Confining the equilibrium size of ¹Ag in two electrons on four charges 2/3 (60° rhombus)

Two electrons move in the continuum around fixed point charges: X(1), X(2), X(3) and X(4) go round a rhombus of side R, whose angle at X(1) is 60°. In atomic units Ĥ = h₁ + h₂ + 1/r₁₂ + C/R, with h = −∇²/2 − (2/3)/r_X(1) − (2/3)/r_X(2) − (2/3)/r_X(3) − (2/3)/r_X(4). Here C/R is the centres' exact repulsion, so C is 5·(4/9)/1 + (4/9)/1.732 ≈ 2.479. The point group is D2h, with X(1) at (0.87, 0, 0)R, X(2) at (0, 0.50, 0)R, X(3) at (−0.87, 0, 0)R and X(4) at (0, −0.50, 0)R. E(R) is the lowest level in ¹Ag (totally symmetric). Where is its minimum, with the shape held fixed?

Bounds are rounded outwards (lower ones down, upper ones up), C is rounded down in the bound for small R, and each chord's constant term comes from its rounded slope. Gaps and percentages come from the printed numbers, and the gaps are rounded up.

At each size, h is replaced by certified lower bounds on its levels, and 1/r₁₂ by the smaller (Q r₁₂ Q)⁻¹ on a set Q of orbital pairs. That is Bazley's lower bound on E, and it also gives a ρ below the next level. A normalized ψ of K correlated Gaussians gives the upper bound λ, with residual r = (Ĥ − λ)ψ. For a shift c that makes Ĥ + c positive, (Ĥ − E)(Ĥ − ρ)/(Ĥ + c) ≥ 0. This weighted form of Temple's inequality puts E within the gap μ(ρ + c)/(ρ − λ) of λ, for a certified μ ≥ ⟨r|(Ĥ + c)⁻¹|r⟩, rounded up far enough to cover the rounding of λ. An uncertified scan with a small basis locates the well and guides the choice of sizes. At R = 1.85, where ρ = −0.287 and c = 2.601:

K | λ | weighted gap
8 | −0.8207 | 0.00622·2.314/0.5337 ≤ 0.0270
16 | −0.82317 | 0.00131·2.314/0.53617 ≤ 0.00566
32 | −0.823622 | 0.000217·2.314/0.536622 ≤ 0.000936
64 | −0.8236998 | 2.26×10⁻⁵·2.314/0.5366998 ≤ 0.0000975
128 | −0.82370738 | 2.28×10⁻⁶·2.314/0.53670738 ≤ 0.00000984
256 | −0.82370813 | 2.82×10⁻⁷·2.314/0.53670813 ≤ 0.00000122

The well's lowest upper bound is U = −0.82370813, at R = 1.85. Other sizes, each with its own c, can do with fewer Gaussians where they lie well above that:

R | Bazley | ρ | K | λ | weighted gap | best lower bound L | seconds
0.8 | −0.3418 | 0.636 | 8 | −0.3023 | 0.00790·4.538/0.9383 ≤ 0.0383 | −0.3406 | 7.5
1.5 | −0.8224 | −0.162 | 32 | −0.802385 | 0.000203·2.666/0.640385 ≤ 0.000846 | −0.803231 | 9.8
1.77 | −0.8387 | −0.265 | 128 | −0.82291352 | 2.27×10⁻⁶·2.375/0.55791352 ≤ 0.00000967 | −0.82292319 | 43
1.83 | −0.8388 | −0.281 | 256 | −0.82367266 | 3.18×10⁻⁷·2.325/0.54267266 ≤ 0.00000137 | −0.82367403 | 120
1.842 | −0.8387 | −0.285 | 256 | −0.82370614 | 2.68×10⁻⁷·2.31/0.53870614 ≤ 0.00000115 | −0.82370729 | 140
1.85 | −0.8386 | −0.287 | 256 | −0.82370813 | 2.82×10⁻⁷·2.314/0.53670813 ≤ 0.00000122 | −0.82370935 | 140
1.8525 | −0.8385 | −0.287 | 256 | −0.82370547 | 3.27×10⁻⁷·2.295/0.53670547 ≤ 0.00000140 | −0.82370687 | 140
1.867 | −0.8384 | −0.291 | 256 | −0.82366012 | 3.73×10⁻⁷·2.282/0.53266012 ≤ 0.00000160 | −0.82366172 | 150
1.94 | −0.8367 | −0.308 | 64 | −0.8227063 | 2.54×10⁻⁵·1.985/0.5147063 ≤ 0.0000980 | −0.8228043 | 17
2.3 | −0.8168 | −0.363 | 32 | −0.80599 | 0.000258·1.75/0.44299 ≤ 0.00102 | −0.80701 | 9.6
4.5 | −0.6475 | −0.514 | 8 | −0.6399 | 0.00893·1.186/0.1259 ≤ 0.0842 | −0.6475 | 6.4
9.5 | −0.5033 | −0.493 | 8 | −0.5000 | 0.00176·1.337/0.0070 ≤ 0.3362 | −0.5033 | 6.4
20 | −0.4711 | −0.465 | 8 | −0.47040 | 0.000306·1.502/0.00540 ≤ 0.08512 | −0.4711 | 18

Scaling lengths by R turns R²Ĥ into a kinetic energy plus R times a fixed potential, so R²E is concave and lies above its chords. Between sizes a and b, R²(E − U) is therefore at least its own chord less |U|(R − a)(b − R). Give each size with L > U the reach w = R√((L − U)/|U|), rounded down. By Cauchy–Schwarz, E stays above U between two sizes whose reaches add up to more than the step between them:

R | L − U | w | w + next w, against the step
0.8 | 0.48310813 | 0.612 | 0.848 > 0.7
1.5 | 0.02047713 | 0.236 | 0.2906 > 0.27
1.77 | 0.00078494 | 0.0546 | 0.0663 > 0.06
1.83 | 0.00003410 | 0.0117 | 0.01356 > 0.012
1.842 | 0.00000084 | 0.00186 | —
1.85 | −0.00000122 | no reach | —
1.8525 | 0.00000126 | 0.00229 | 0.01629 > 0.0145
1.867 | 0.00004641 | 0.014 | 0.0782 > 0.073
1.94 | 0.00090383 | 0.0642 | 0.3912 > 0.36
2.3 | 0.01669813 | 0.327 | 2.407 > 2.2
4.5 | 0.17620813 | 2.08 | 8 > 5
9.5 | 0.32040813 | 5.92 | 18.92 > 10.5
20 | 0.35260813 | 13 | —

For small R, uniting the centres and dropping the electrons' repulsion (1s², charge 8/3) gives E ≥ −64/9 + 2.4788/R, which is at least 1.15 up to R = 0.3. Its reach there is 0.464, and 1.076 > 0.5 joins it to R = 0.8. For large R, the lowest level of h is above −0.3224 at R = 20 and never falls on stretching (Lieb and Simon), so from there on E ≥ −0.6448 > U. Over all R, then, E is lowest between R = 1.842 and 1.8525 (±0.28%). The chords there, rounded down to R²E ≥ 2.80857067 − 3.04200861R and 2.81665695 − 3.04637957R, keep E above −0.8237123 and −0.8237094, so that minimum is in [−0.8237123, −0.82370813]. The minimum is between 0.37926368 and 0.3792679 below separated centres with one 1s electron on a charge 2/3 and one 1s electron on another charge 2/3 (−2/9 − 2/9 = −4/9), a depth known to ±0.00056%. Other ways of breaking up, or of changing shape, may lie lower. Bazley's bounds alone first exceed U at R = 1.5 and 2.3, going outwards.